23 + 2 unequal charges on the sphere S² with the Gaussian core exp(−3r²)

25 classical particles lie on the unit sphere in ℝ³: 23 of kind A with charge q = 1 and 2 of kind B with charge q = 3. A pair at chord distance r has the energy qq′ times exp(−3r²). Enclose the lowest total energy E₀.

Bounds are rounded outwards (lower ones down, upper ones up). Unless stated otherwise, gaps come from the printed bounds, and shares of the gap are rounded so that they add up.

With t = x·y = 1 − r²/2, two unit charges have f(t) = exp(6t − 6). The zonal polynomials of S² are P₁ = t, P₂ = (3t² − 1)/2, P₃ = (5t³ − 3t)/2, P₄ = (35t⁴ − 30t² + 3)/8, … By the addition theorem, Σ_ij z_i z_j P_k(t_ij) ≥ 0 for any weights z.

First take z = q. Then any h = Σ c_k P_k ≤ f with c₁, c₂, … ≥ 0 gives E₀ ≥ [841c₀ − 41h(1)]/2, as Σq = 29 and Σq² = 41. That is the Delsarte–Yudin problem for M = 841/41 ≈ 20.512 equal particles. If their low multipoles vanished, a particle's partners would have Σ t^j = M⟨t^j⟩ − 1, with the uniform average ⟨t^j⟩, that is −1, 5.8374, −1, 3.1024, −1, 1.9303, … The best h of degree m touches f at the nodes t of their Gauss or Radau rule, with weights w, and proves 20.5 Σ w f. The table skips some m, and uses the unrounded t and w.
m | t (w) | f(t) | lower bound
1 | −0.051 (19.51) | 0.001823 | 0.7
2 | −1 (4.84), 0.261 (14.68) | 6.144×10⁻⁶, 0.01189 | 3.5
3 | −0.605 (9.59), 0.484 (9.92) | 6.565×10⁻⁵, 0.04525 | 9.21
4 | −1 (2.1), −0.345 (9.73), 0.580 (7.68) | 6.144×10⁻⁶, 0.0003127, 0.08029 | 12.71
5 | −0.799 (5.08), −0.102 (8.33), 0.640 (6.1) | 2.049×10⁻⁵, 0.001346, 0.1157 | 14.70
7 | −0.961 (1.49), −0.614 (5.46), 0.025 (7.11), 0.663 (5.44) | 7.785×10⁻⁶, 6.225×10⁻⁵, 0.002878, 0.1326 | 15.22

A single h touches f at the same t for all pairs, whatever their charges. Instead give pairs of the kinds a and b their own h_ab = c_ab + Σ G_k[a, b] P_k ≤ f. If the matrices G_k are positive semidefinite, each multipole term T_k = ½ Σ_ij q_i q_j G_k[a_i, a_j] P_k(t_ij) is nonnegative, and E is a constant plus Σ_pairs qq′(f − h_ab) + Σ T_k. A certificate of degree 4, checked in interval arithmetic, is
h_AA = 0.0573 + 0.1577 P₁ + 0.1712 P₂ + 0.1271 P₃ + 0.0563 P₄
h_AB = 0.0485 + 0.1207 P₁ + 0.1246 P₂ + 0.0808 P₃ + 0.0284 P₄
h_BB = 0.03815 + 0.0924 P₁ + 0.0907 P₂ + 0.0514 P₃ + 0.0144 P₄
The G_k pass an exact positivity test, with determinants 3.0×10⁻⁶, 2.7×10⁻⁶, 4.3×10⁻⁶, 4.2×10⁻⁶. The constant is qq′c_ab for each pair, less ½q² Σ_k G_k[a, a] for each particle:
E₀ ≥ 253 × 0.0573 + 138 × 0.0485 + 9 × 0.03815 − 11.5 × 0.5123 − 9 × 0.2489 = 13.4017.

Semidefinite programs give the best certificates. The middle columns are the dual optimum's nearest shell with at least 0.05 partners, as t (partners), and are uncertified.
degree | A around A | A around B | B around B | lower bound | seconds
1 | −0.029 (22) | −0.082 (23) | −0.135 (1) | 0.7 | 0.08
2 | 0.292 (16.62) | 0.217 (16.84) | 0.143 (1) | 3.7 | 0.1
4 | 0.628 (8.67) | 0.492 (8.59) | 0.386 (1) | 13.44 | 0.2
6 | 0.733 (5.64) | 0.527 (7.35) | 0.418 (1) | 16.423 | 0.3
8 | 0.756 (4.81) | 0.557 (6.24) | 0.467 (1) | 16.7875 | 0.3
13 | 0.758 (4.73) | 0.557 (6.25) | 0.465 (1) | 16.7924 | 0.6
22 | 0.759 (4.7) | 0.557 (6.25) | 0.465 (1) | 16.7941 | 1.1

The best of 800 numerical descents (point group C1) has its nearest pairs in these ranges (up to four in a row).
pairs | t (partners) | energy of all such pairs
A around A | 0.81 to 0.62 (4.87), 0.49 to −0.88 (16.35), −0.96 to −1 (0.78) | 13.7117037
A around B | 0.59 to 0.55 (6), 0.06 to −0.11 (7), −0.41 to −0.44 (2), −0.52 to −0.74 (5.5) | 2.8160292
B around B | 0.44 (1) | 0.3203673
So 16.7941 ≤ E₀ ≤ 16.8482. Relative to the correlation energy (the 16.49 saved over random positions), the gap is 9.9% with a single h of degree 7, and with matrices 98% at degree 1, 80% at 2, 21% at 4, 2.6% at 6, 0.37% at 8, 0.34% at 13 and 0.33% at 22.

From unrounded values, the last gap comes from T₈ (21%), f − h on AA pairs (17%), T₇ (13%), T₅ (10%) and other terms, each no larger (39% in all). In the degree-22 certificate, the top eigenvectors of G₁, G₂, …, times the charges, weight a B 2.25, 2.1, 1.83, 1.39, 0.69, −0.32, −1.56, −2.87 times as much as an A, against the charge ratio 3.